An electron in a layer with a Coulomb-like wall potential and an electric field: Temple and Lehmann bounds

In effective atomic units, H = −½ d²/dz² − 0.5/z + 0.1z acts in the 1D continuum region 0 < z < 6, with ψ = 0 on both walls. The electric force is 0.1, towards the left wall. Enclose E, the second level.

Bounds, including intermediate ones, are rounded outwards (lower ones down, upper ones up). Gaps and percentages come from the printed numbers.

If E < ρ ≤ E₃, the third level, then (H − E)(H − ρ) ≥ 0. That gives Temple's E ≥ ⟨H⟩ − variance/(ρ − ⟨H⟩) whenever ⟨H⟩ < ρ. The term 0.1z is at least 0. Removing the wall at z = 6 lowers every level, to the Coulomb level n = 3, so E₃ ≥ −0.5²/(2·3²) ≥ −0.01389. A share 0.32 of the kinetic energy holds −0.5/z above its level n = 1, −0.125/0.32. The other 0.68 sees the empty cavity, whose third level exceeds 1.233, so E₃ ≥ 0.68·1.233 − 0.125/0.32 ≥ 0.4478. The tangent 0.5/z ≤ (1/8)/z² + 1/2 turns the empty cavity's Bessel order 1/2 into 0. That function's third positive zero exceeds 8.653, so E₃ ≥ 8.653²/72 − 1/2 ≥ 0.5399. For a higher floor, a polynomial with two nodes whose local energy Hψ/ψ is proved to exceed 1.247 shows that E₃ does too. Rounding down, take ρ = 1.24.

Put z = 6x and write ψ = f(x). On 0 < x < 1,
  Hf = [−5x f″ − (30 − 216x²)f]/(360x).
The measure is dx, and f needs f(0) = 0 and f(1) = 0. The first three basis functions are
  f₁ = x − x²,  Hf₁ = −1/18 + (1/12)x + (3/5)x² − (3/5)x³
  f₂ = x² − x³,  Hf₂ = −1/36 + (1/12)x² + (3/5)x³ − (3/5)x⁴
  f₃ = x³ − x⁴,  Hf₃ = −(1/12)x + (1/12)x² + (1/12)x³ + (3/5)x⁴ − (3/5)x⁵
i, j | ⟨fᵢ, fⱼ⟩ | ⟨fᵢ, Hfⱼ⟩ | ⟨Hfᵢ, Hfⱼ⟩
1, 1 | 1/30 | 83/10800 | 4133/1134000
1, 2 | 1/60 | 397/75600 | 907/302400
2, 2 | 1/105 | 61/15120 | 313/113400
1, 3 | 1/105 | 1/280 | 2077/907200
2, 3 | 1/168 | 1/336 | 2689/1134000
3, 3 | 1/252 | 17/7200 | 18973/8316000

The 2×2 secular equation 18900ε² − 15540ε + 1633 = 0 has roots 0.12370 and 0.69854 (rounded up), so E ≤ 0.69854. Lehmann's vector, which maximizes the Temple bound, is near
  f = 3f₁ − 8f₂ = 3x − 11x² + 8x³,
  Hf = 1/18 + (1/4)x + (17/15)x² − (33/5)x³ + (24/5)x⁴,
with ⟨H⟩ = 5693/8280 ≈ 0.688 and variance 0.1251. Subtracting 0.1251/0.552 ≈ 0.227 gives E ≥ 0.461.
The 3×3 secular equation 108000ε³ − 233700ε² + 117220ε − 9529 = 0 has roots 0.10049, 0.59998 and 1.4635 (rounded up), so E ≤ 0.59998. Lehmann's vector is near
  f = 2f₁ − 7f₂ + 4f₃ = 2x − 9x² + 11x³ − 4x⁴,
  Hf = 1/12 − (1/6)x + (19/20)x² − (76/15)x³ + (33/5)x⁴ − (12/5)x⁵,
with ⟨H⟩ = 243/400 ≈ 0.6075 and variance 0.02087. Subtracting 0.02087/0.6325 ≈ 0.0330 gives E ≥ 0.5745.

More polynomials close the gap, which is given relative to Δ = E₃ − E ≈ 0.652:
functions | Ritz upper | Temple with Ritz's vector | Lehmann lower | gap/Δ | seconds
2 | 0.70 | 0.44 | 0.46 | 0.37 | 0.002
3 | 0.600 | 0.553 | 0.574 | 0.040 | 0.003
4 | 0.6000 | 0.5538 | 0.5936 | 0.0098 | 0.004
5 | 0.59626 | 0.59148 | 0.59586 | 6.1e-4 | 0.005
7 | 0.595985 | 0.595873 | 0.595959 | 4.0e-5 | 0.009
9 | 0.595982404 | 0.595982255 | 0.595982356 | 7.4e-8 | 0.01

The lower bound that each floor gives, with three functions:
floor | ρ | Lehmann
free atom | −0.01389 | no bound
shared kinetic energy | 0.4478 | no bound
inverse-square tangent | 0.5399 | no bound
local energy | 1.247 | 0.5753
At ρ = 1.24, raising the lower bound from 0.574 to 0.595982356 closes 85% of the 3-function gap.

Local-energy bounds on the same level with ∂ψ/∂z = −σψ at z = 6:
σ | lower | upper
0 | 0.46409 | 0.46410
0.2 | 0.49119 | 0.49120
2 | 0.56252 | 0.56253
∞ (ψ = 0) | 0.59598 | 0.59599